Order of two Bloch levels at k = (0, 0, 1/2) in a base-centred monoclinic lattice with space group C2

A particle in the infinite continuum has H = −∇² + V, with

V = −0.8 C₁ + 0.6 C₂ − 0.8 C₃
C₁ = cos x sin y
C₂ = cos(x − z) cos y
C₃ = cos(x − z) sin y

The coordinates are the phases bᵢ·r of the conventional cell's reciprocal basis, so ∇² = ∂x² + 0.5∂x∂z + 1.25∂y² + 1.5∂z², with energies in units of ħ²b₁²/2m. Reciprocal vectors G = (h, j, l) have integer entries with h + j even, and |G|² = h² + 0.5hl + 1.25j² + 1.5l².

At Bloch vector k = (0, 0, 1/2), sector A is even under (x, y, z) → (−x, y, −z). Sector B is odd under (−x, y, −z). Bound their lowest levels, E_A and E_B, and Δ = E_B − E_A.

Bounds are rounded outwards (lower ones down, upper ones up). Percentages, and bounds on Δ for this V, come from the printed numbers.

Term by term V ≥ −(0.8×1 + 0.6×1 + 0.8×1) = −2.2, and subdividing the cell proves V ≥ v = −1.71.

Sector A has symmetrized waves of kinetic energy 0.375, 2.375, 2.375, …, of which 13 are needed.

function | kinetic energy t | mean square
f₁ = cos(z/2) | 0.375 | 1/2
f₂ = cos(x − z/2) cos y | 2.375 | 1/4
f₃ = cos(x − z/2) sin y | 2.375 | 1/4
f₄ = cos(x + z/2) sin y | 2.875 | 1/4
f₅ = cos(2x − z/2) | 3.875 | 1/2
f₆ = cos(x − 3z/2) cos y | 4.875 | 1/4
f₇ = cos(x − 3z/2) sin y | 4.875 | 1/4
f₈ = cos 2y cos(z/2) | 5.375 | 1/4
f₉ = sin 2y cos(z/2) | 5.375 | 1/4
f₁₀ = cos(2x − 3z/2) | 5.875 | 1/2
f₁₁ = cos(2x − z/2) cos 2y | 8.875 | 1/4
f₁₂ = cos(2x − 3z/2) cos 2y | 10.875 | 1/4
f₁₃ = cos(2x − 3z/2) sin 2y | 10.875 | 1/4

C₁f₁ = (1/2) f₃ + (1/2) f₄
C₂f₁ = (1/2) f₂ + (1/2) f₆
C₃f₁ = (1/2) f₃ + (1/2) f₇
Vf₁ = 0.3 f₂ − 0.8 f₃ − 0.4 f₄ + 0.3 f₆ − 0.4 f₇
C₁f₃ = (1/4) f₁ + (1/4) f₅ − (1/4) f₈ − (1/4) f₁₁
C₂f₃ = (1/4) f₉ + (1/4) f₁₃
C₃f₃ = (1/4) f₁ − (1/4) f₈ + (1/4) f₁₀ − (1/4) f₁₂
Vf₃ = −0.4 f₁ − 0.2 f₅ + 0.4 f₈ + 0.15 f₉ − 0.2 f₁₀ + 0.2 f₁₁ + 0.2 f₁₂ + 0.15 f₁₃

So f₁ has energy θ = 0.375, and squared couplings (after normalization) w₂ = 0.3²/2 = 0.045, w₃ = 0.8²/2 = 0.32, w₄ = 0.4²/2 = 0.08, w₆ = 0.3²/2 = 0.045 and w₇ = 0.4²/2 = 0.08. Orthogonal to f₁ and f₃, H ≥ t + v ≥ 2.375 − 1.71 = 0.665. So E = 0.045 is a lower bound if the Schur complement of H − E on f₁ and f₃ is nonnegative. Each other function lowers that by at most the product of its couplings over t + v − E, which leaves 1/2 × [[a, b], [b, c]], with
a = 0.33 − 0.045/0.62 − 0.08/1.12 − 0.125/3.12 ≥ 0.1459
c = 1.165 − 0.04/2.12 − 0.09125/3.62 − 0.04/4.12 − 0.02/7.12 − 0.03125/9.12 ≥ 1.1049
b = −0.4
As a > 0 and ac ≥ b², E_A ≥ 0.045. From above, f₁ + u f₃ has energy (0.375 − 0.8 u + 1.1875 u²)/(1 + 0.5 u²), and u = 0.37 gives E_A ≤ 0.227.

Sector B starts at t = 0.375, 2.375, 2.375, …, of which 15 are needed.

function | t | mean square
g₁ = sin(z/2) | 0.375 | 1/2
g₂ = sin(x − z/2) sin y | 2.375 | 1/4
g₃ = sin(x − z/2) cos y | 2.375 | 1/4
g₄ = sin(x + z/2) sin y | 2.875 | 1/4
g₅ = sin(3z/2) | 3.375 | 1/2
g₆ = sin(2x − z/2) | 3.875 | 1/2
g₇ = sin(2x + z/2) | 4.875 | 1/2
g₈ = sin(x − 3z/2) sin y | 4.875 | 1/4
g₉ = sin(x − 3z/2) cos y | 4.875 | 1/4
g₁₀ = cos 2y sin(z/2) | 5.375 | 1/4
g₁₁ = sin 2y sin(3z/2) | 8.375 | 1/4
g₁₂ = cos 2y sin(3z/2) | 8.375 | 1/4
g₁₃ = sin(2x − z/2) sin 2y | 8.875 | 1/4
g₁₄ = sin(2x − z/2) cos 2y | 8.875 | 1/4
g₁₅ = sin(2x + z/2) cos 2y | 9.875 | 1/4

C₁g₁ = −(1/2) g₂ + (1/2) g₄
C₂g₁ = (1/2) g₃ − (1/2) g₉
C₃g₁ = (1/2) g₂ − (1/2) g₈
Vg₁ = 0.3 g₃ − 0.4 g₄ + 0.4 g₈ − 0.3 g₉
C₁g₄ = (1/4) g₁ + (1/4) g₇ − (1/4) g₁₀ − (1/4) g₁₅
C₂g₄ = (1/4) g₁₁ + (1/4) g₁₃
C₃g₄ = (1/4) g₅ + (1/4) g₆ − (1/4) g₁₂ − (1/4) g₁₄
Vg₄ = −0.2 g₁ − 0.2 g₅ − 0.2 g₆ − 0.2 g₇ + 0.2 g₁₀ + 0.15 g₁₁ + 0.2 g₁₂ + 0.15 g₁₃ + 0.2 g₁₄ + 0.2 g₁₅

Here θ = 0.375, and w₃ = 0.3²/2 = 0.045, w₄ = 0.4²/2 = 0.08, w₈ = 0.4²/2 = 0.08 and w₉ = 0.3²/2 = 0.045. Keeping g₁ and g₄, with E = 0.203 below 2.375 − 1.71:
a = 0.172 − 0.045/0.462 − 0.125/2.962 ≥ 0.0323
c = 1.336 − 0.04/1.462 − 0.04/1.962 − 0.04/2.962 − 0.02/3.462 − 0.03125/6.462 − 0.03125/6.962 − 0.02/7.962 ≥ 1.2571
b = −0.2
As a > 0 and ac ≥ b², E_B ≥ 0.203. From above, g₁ + u g₄ has energy (0.375 − 0.4 u + 1.4375 u²)/(1 + 0.5 u²), and u = 0.16 gives E_B ≤ 0.344.

So far −0.024 ≤ Δ ≤ 0.299, which leaves the order open. Now let P project on a sector's n functions of least kinetic energy, listed above or not. Ritz's upper bound ignores the rest. Schur's lower bound keeps the couplings to them, but lowers V to −1.71 among them. Aronszajn's lowers W = V + 1.71 ≥ 0 to WP(PWP)⁻¹PW, and also bounds the second level, which Temple's inequality needs.

sector | n | Ritz (upper) | Schur | Aronszajn | Temple | (upper − best lower)/splitting | time
A | 1 | 0.38 | −0.17 | −0.07 | −1.60 | 301% | 4 ms
A | 3 | 0.21 | 0.09 | 0.09 | −0.03 | 80% | 5 ms
A | 7 | 0.177 | 0.128 | 0.131 | 0.101 | 31% | 5 ms
A | 17 | 0.1451 | 0.1431 | 0.1431 | 0.1379 | 1.3% | 4 ms
A | 40 | 0.143477 | 0.143436 | 0.143437 | 0.143216 | 0.027% | 7 ms
A | 94 | 0.14344074 | 0.14344049 | 0.14344049 | 0.14343807 | 0.00017% | 23 ms
B | 1 | 0.38 | 0.16 | 0.18 | −0.49 | 134% | 5 ms
B | 3 | 0.36 | 0.22 | 0.23 | 0.10 | 87% | 3 ms
B | 7 | 0.322 | 0.276 | 0.278 | 0.253 | 29% | 4 ms
B | 17 | 0.29346 | 0.29289 | 0.29290 | 0.29117 | 0.37% | 6 ms
B | 40 | 0.293017 | 0.292988 | 0.292988 | 0.292815 | 0.019% | 16 ms
B | 94 | 0.29299120 | 0.29299115 | 0.29299115 | 0.29299072 | 3.3×10⁻⁵% | 43 ms

Hence 0.14955041 ≤ Δ ≤ 0.14955071, and A is lower. Among all the levels at this k (uncertified), E_A is band 1 and E_B is band 2.

First-order perturbation theory gives Δ = 0, missing the splitting. Second order gives 0.375 − 0.365/2 − 0.08/2.5 − 0.125/4.5 ≈ 0.13272 for A, which is provably too low, by about 7.2% of |Δ|. For B it gives 0.375 − 0.045/2 − 0.08/2.5 − 0.125/4.5 ≈ 0.29272, which is provably too low, by about 0.18% of |Δ|.

With λV in place of V, the two unrounded second-order sums predict Δ ≈ 0.16 λ².

λ | predicted | certified Δ
−1 | 0.160 | [0.149, 0.150]
0.25 | 0.0100 | [0.00995, 0.00996]
0.5 | 0.0400 | [0.0392, 0.0393]
1 | 0.160 | [0.149, 0.150]
2 | 0.640 | [0.510, 0.511]
4 | 2.56 | [1.33, 1.34]